Two strictly correlated electrons in a dome-shaped dot

In the continuous plane, two electrons have a density ρ ∝ (1 − r²/4)³ for r < 2. Pairs at distance d repel with w = 1/d. V is the least mean repulsion of any plan, a joint distribution of the two positions with density ρ.

Bounds on the repulsion are rounded outwards (lower ones down, upper ones up). Gaps come from the printed numbers.

The distance is at most r₁ + r₂, with equality on opposite sides of the centre. Its mean is therefore at most ∫rρ ≈ 1.625, and as w is falling and convex, V ≥ w(∫rρ) ≥ 0.615. Placing the second electron at −r₁ gives V ≤ ∫ρ/(4r) ≤ 0.915. Convexity also makes it best to match small radii with large ones, since swapping partners brings two distances closer together whenever one pair has both larger radii. With N(r) the mean number within r, the optimal plan has N(r₁) = t and N(r₂) = 2 − t, for t uniform in (0, 1). The two radii meet at r = 0.798.

To bound its energy, cut t into K equal slices. Since w is convex, a pair's mean repulsion in a slice is at least w at its mean distance (Jensen), and at most the chord of w there, drawn across all distances that the positions' ranges allow (w at the least, if they are unbounded). For K = 5, with the chords from unrounded radii:
t | inner radius | outer radius | mean distance | repulsion ≥ | ≤
0 to 0.2 | 0 to 0.322 | 1.32 to 2.00 | 0.21328 + 1.4786 | 0.5910 | 0.6358
0.2 to 0.4 | 0.322 to 0.466 | 1.15 to 1.32 | 0.39747 + 1.2317 | 0.6138 | 0.6196
0.4 to 0.6 | 0.466 to 0.584 | 1.02 to 1.15 | 0.52625 + 1.0834 | 0.6212 | 0.6251
0.6 to 0.8 | 0.584 to 0.692 | 0.905 to 1.02 | 0.6388 + 0.9614 | 0.6249 | 0.6280
0.8 to 1 | 0.692 to 0.798 | 0.798 to 0.905 | 0.745 + 0.851 | 0.6265 | 0.6293

Averaging over the slices, with the last upper bound standing for V in gap/V:
K | V ≥ | V ≤ | gap/V | time
1 | 0.615 | 0.883 | 44% | <0.01 s
2 | 0.615 | 0.681 | 11% | <0.01 s
5 | 0.61548 | 0.62756 | 2.0% | <0.01 s
20 | 0.61558 | 0.61662 | 0.17% | 0.02 s
100 | 0.615596 | 0.615659 | 0.010% | 0.06 s
500 | 0.6155977 | 0.6156020 | 0.00070% | 0.3 s

The dual certificate is the Kantorovich potential u, with u′(r) = w′(r + f), where f is the partner's radius, and u(∞) = 0. Then u(r₁) + u(r₂) − w(d) is greatest on the plan, where it equals 1.210, so V = ∫ρu − 1.210. Uncertified values:
r | N(r) | f | w(r + f) | u(r) | u(f)
0.071 | 0.010 | 1.71 | 0.561 | 1.189 | 0.581
0.16 | 0.051 | 1.55 | 0.585 | 1.159 | 0.635
0.28 | 0.152 | 1.378 | 0.603 | 1.117 | 0.696
0.4 | 0.301 | 1.228 | 0.614 | 1.072 | 0.751
0.5 | 0.455 | 1.112 | 0.620 | 1.034 | 0.795
0.58 | 0.593 | 1.024 | 0.623 | 1.003 | 0.830
0.67 | 0.758 | 0.928 | 0.626 | 0.968 | 0.867
0.75 | 0.909 | 0.846 | 0.627 | 0.937 | 0.899
0.82 | 1.042 | 0.776 | 0.627 | 0.909 | 0.927
0.96 | 1.298 | 0.640 | 0.625 | 0.855 | 0.980
1.2 | 1.664 | 0.424 | 0.616 | 0.762 | 1.064
1.4 | 1.865 | 0.264 | 0.601 | 0.688 | 1.123